One electron on the bare nuclei of C₄H₈O₂ (SMILES CC(C)OC=O)

The 14 nuclei of C₄H₈O₂ are fixed by this idealized Z-matrix, in bohr and degrees:
C1
C2 C1 2.9
C3 C2 2.9 C1 111
O4 C2 2.7 C1 110 C3 120
C5 O4 2.55 C2 116 C1 85
O6 C5 2.3 O4 127 C2 0
H7 C1 2.05 C2 111 C3 180
H8 C1 2.05 C2 111 C3 60
H9 C1 2.05 C2 111 C3 −60
H10 C2 2.05 C1 110 H7 60
H11 C3 2.05 C2 110 C1 180
H12 C3 2.05 C2 111 C1 60
H13 C3 2.05 C2 111 C1 −60
H14 C5 2.1 O4 109 C2 180
One nonrelativistic electron in ℝ³ has H = −½Δ − Σ Zᵢ/rᵢ in atomic units. We enclose the deepest levels of this ion, C₄H₈O₂⁴⁷⁺.

Bounds are rounded outwards (lower ones down, upper ones up). Percentages come from the printed numbers.

Near a nucleus Z, the other 13 attract by Φ + U₁ + U₂ + …, where the multipole Uₗ has the angular mean square (Mₗrˡ)²/(2l+1), so M₁ is the field. Its 1s level should be near e = −Z²/2 − Φ. Distances are shown rounded, but all sums use them unrounded.
C1: Φ = 6/2.9 + 6/4.78 + 8/4.59 + 6/5.89 + 8/6.20 + 3×1/2.05 + 1/4.08 + 1/6.56 + 2×1/5.26 + 1/7.62 ≈ 9.749, so e ≈ −27.749. The fields, 0.71 from C2, 0.38 from O4, 0.26 from C3, 0.24 from H7 and 9 more, combine to M₁ = 1.39; M₂ = 0.246 and M₃ = 0.193.
C2: Φ = 2×6/2.9 + 8/2.7 + 6/4.45 + 8/5.15 + 5×1/4.11 + 1/2.05 + 1/4.08 + 1/6.24 ≈ 12.111, so e ≈ −30.111. The fields, 1.1 from O4, 0.71 from C1, 0.71 from C3, 0.30 from C5 and 9 more, combine to M₁ = 0.949; M₂ = 0.307 and M₃ = 0.292.
C3: Φ = 6/4.78 + 6/2.9 + 8/4.54 + 6/6.82 + 8/7.84 + 1/6.57 + 2×1/5.26 + 1/4.05 + 3×1/2.05 + 1/8.26 ≈ 9.349, so e ≈ −27.349. The fields, 0.71 from C2, 0.39 from O4, 0.26 from C1, 0.24 from H11 and 9 more, combine to M₁ = 1.38; M₂ = 0.260 and M₃ = 0.196.
O4: Φ = 6/4.59 + 6/2.7 + 6/4.54 + 6/2.55 + 8/4.34 + 2×1/5.10 + 1/6.37 + 1/3.88 + 1/5.004 + 1/5.06 + 1/6.34 + 1/3.79 ≈ 10.671, so e ≈ −42.671. The fields, 0.92 from C5, 0.82 from C2, 0.42 from O6, 0.29 from C3 and 9 more, combine to M₁ = 1.51; M₂ = 0.528 and M₃ = 0.229.
C5: Φ = 6/5.89 + 6/4.45 + 6/6.82 + 8/2.55 + 8/2.3 + 1/5.50 + 1/7.67 + 1/6.74 + 1/4.68 + 1/7.07 + 1/7.58 + 1/8.42 + 1/2.1 ≈ 11.403, so e ≈ −29.403. The fields, 1.5 from O6, 1.2 from O4, 0.30 from C2, 0.23 from H14 and 9 more, combine to M₁ = 1.63; M₂ = 0.815 and M₃ = 0.425.
O6: Φ = 6/6.20 + 6/5.15 + 6/7.84 + 8/4.34 + 6/2.3 + 1/5.31 + 1/7.63 + 1/7.54 + 1/4.56 + 1/8.18 + 1/8.97 + 1/9.05 + 1/3.89 ≈ 8.623, so e ≈ −40.623. The fields, 1.1 from C5, 0.42 from O4, 0.23 from C2, 0.16 from C1 and 9 more, combine to M₁ = 1.97; M₂ = 0.566 and M₃ = 0.220.

Cutting space into disjoint balls and their exterior, with Neumann conditions, lowers every level. For a nucleus alone in a ball of radius d, the slopes of hydrogen's regular s and p solutions at Zd give floors, in units of Z²: O (d = 0.7) has its first two levels above −0.503×64 and −0.181×64; C (d = 0.9) has its first two levels above −0.504×36 and −0.183×36; H (d = 0.6) has no level under −2.557. In O4's ball the others attract by at most Σ Z/(distance − 0.7) ≈ 6/3.89 + 6/2 + 6/3.84 + 6/1.85 + 8/3.64 + 2×1/4.40 + 1/5.67 + 1/3.18 + 1/4.30 + 1/4.36 + 1/5.64 + 1/3.09, which rounds up to 13.5. The exterior's potential is harmonic, so it is lowest on some ball's surface. For each ball, here are that attraction, the floors under its first two levels, and the floor under the potential on its surface.
ball | others | first | second | surface
C1 | 13.2 | −31.4 | −19.8 | −19.9
C2 | 17.0 | −35.2 | −23.6 | −23.7
C3 | 12.7 | −30.9 | −19.3 | −19.4
O4 | 13.5 | −45.7 | −25.1 | −25.0
C5 | 16.6 | −34.8 | −23.2 | −23.3
O6 | 10.7 | −42.9 | −22.3 | −22.2
H10 (the worst H) | 15.1 | −17.7 | – | −16.8
So at most 6 levels lie under ρ = −25.1, set by O4's second level, and the ground energy is at least −45.7, against −1152 for the united atom.

With that count, Temple's lower bound lies about σ²/(−25.1 − e) under the energy of a trial function with variance σ². A plain 1s has σ² ≈ M₁²/Z² + 9M₂²/2Z⁴ + 45M₃²/Z⁶. The factor 1 + Σ Uₗ(1/(lZ²) + r/((l+1)Z)), over l ≤ L, cancels those multipoles and gains about 9M₁²/4Z⁴ + 15M₂²/2Z⁶ + 525M₃²/8Z⁸.
C1: σ² ≈ 1.39²/36 + 0.246²/288 + 0.193²/1037 ≈ 0.054, and with every remainder bounded it is at most 0.055, costing 0.055/2.65 = 0.021. Polarizing gains 0.0034 + 9.7×10⁻⁶ + 1.5×10⁻⁶, and leaves σ² ≤ 0.00057, 0.00017, 0.00012 for L = 1, 2, 3.
C2: σ² ≈ 0.949²/36 + 0.307²/288 + 0.292²/1037 ≈ 0.025, and with every remainder bounded it is at most 0.026, costing 0.026/5.01 = 0.0052. Polarizing gains 0.0016 + 1.5×10⁻⁵ + 3.3×10⁻⁶, and leaves σ² ≤ 0.00053, 0.00014, 3.6×10⁻⁵ for L = 1, 2, 3.
C3: σ² ≈ 1.38²/36 + 0.260²/288 + 0.196²/1037 ≈ 0.053, and with every remainder bounded it is at most 0.054, costing 0.054/2.25 = 0.024. Polarizing gains 0.0033 + 1.1×10⁻⁵ + 1.5×10⁻⁶, and leaves σ² ≤ 0.00061, 0.00017, 0.00012 for L = 1, 2, 3.
O4: σ² ≈ 1.51²/64 + 0.528²/910 + 0.229²/5825 ≈ 0.036, and with every remainder bounded it is at most 0.036, costing 0.036/17.6 = 0.0020. Polarizing gains 0.0013 + 8.0×10⁻⁶ + 2.1×10⁻⁷, and leaves σ² ≤ 0.00033, 2.4×10⁻⁵, 1.2×10⁻⁵ for L = 1, 2, 3.
C5: σ² ≈ 1.63²/36 + 0.815²/288 + 0.425²/1037 ≈ 0.076, and with every remainder bounded it is at most 0.077, costing 0.077/4.30 = 0.018. Polarizing gains 0.0046 + 0.00011 + 7.1×10⁻⁶, and leaves σ² ≤ 0.0029, 0.00051, 0.00025 for L = 1, 2, 3.
O6: σ² ≈ 1.97²/64 + 0.566²/910 + 0.220²/5825 ≈ 0.061, and with every remainder bounded it is at most 0.061, costing 0.061/15.5 = 0.0039. Polarizing gains 0.0021 + 9.2×10⁻⁶ + 1.9×10⁻⁷, and leaves σ² ≤ 0.00053, 4.9×10⁻⁵, 3.7×10⁻⁵ for L = 1, 2, 3.

Lehmann's method treats the 6 functions together: if (H−λ)(H−ρ) is negative on the span of m of them, m levels lie between λ and ρ. Terms between sites are bounded by Cauchy–Schwarz. This and Ritz's upper bounds take 0.9 s of interval arithmetic. The table has each level's enclosure without polarization, its widths before rounding as L grows, and the best enclosure.
level | near | L=0 | widths at L=1, 2, 3 | best | width/Φ
1 | O4 | [−42.6730, −42.6708] | 2×10⁻⁵, 1×10⁻⁶, 6×10⁻⁷ | [−42.6721577, −42.6721570] | 7×10⁻⁶%
2 | O6 | [−40.6273, −40.6233] | 3×10⁻⁵, 3×10⁻⁶, 2×10⁻⁶ | [−40.625493, −40.625490] | 3×10⁻⁵%
3 | C2 | [−30.1164, −30.1112] | 0.0001, 3×10⁻⁵, 7×10⁻⁶ | [−30.112848, −30.112841] | 6×10⁻⁵%
4 | C5 | [−29.422, −29.403] | 0.0007, 0.0001, 5×10⁻⁵ | [−29.40824, −29.40818] | 0.0005%
5 | C1 | [−27.770, −27.749] | 0.0002, 6×10⁻⁵, 4×10⁻⁵ | [−27.75266, −27.75261] | 0.0005%
6 | C3 | [−27.374, −27.349] | 0.0003, 7×10⁻⁵, 5×10⁻⁵ | [−27.35280, −27.35275] | 0.0005%

The O levels spread over at least 2.04, from O4 up to O6. The C levels spread over at least 2.76, from C2 up to C3. To more digits C5's e is in [−29.4034617, −29.4034616], so level 4 lies between 0.00471 and 0.00478 below it. The balls' −45.7 was 7.1% too low.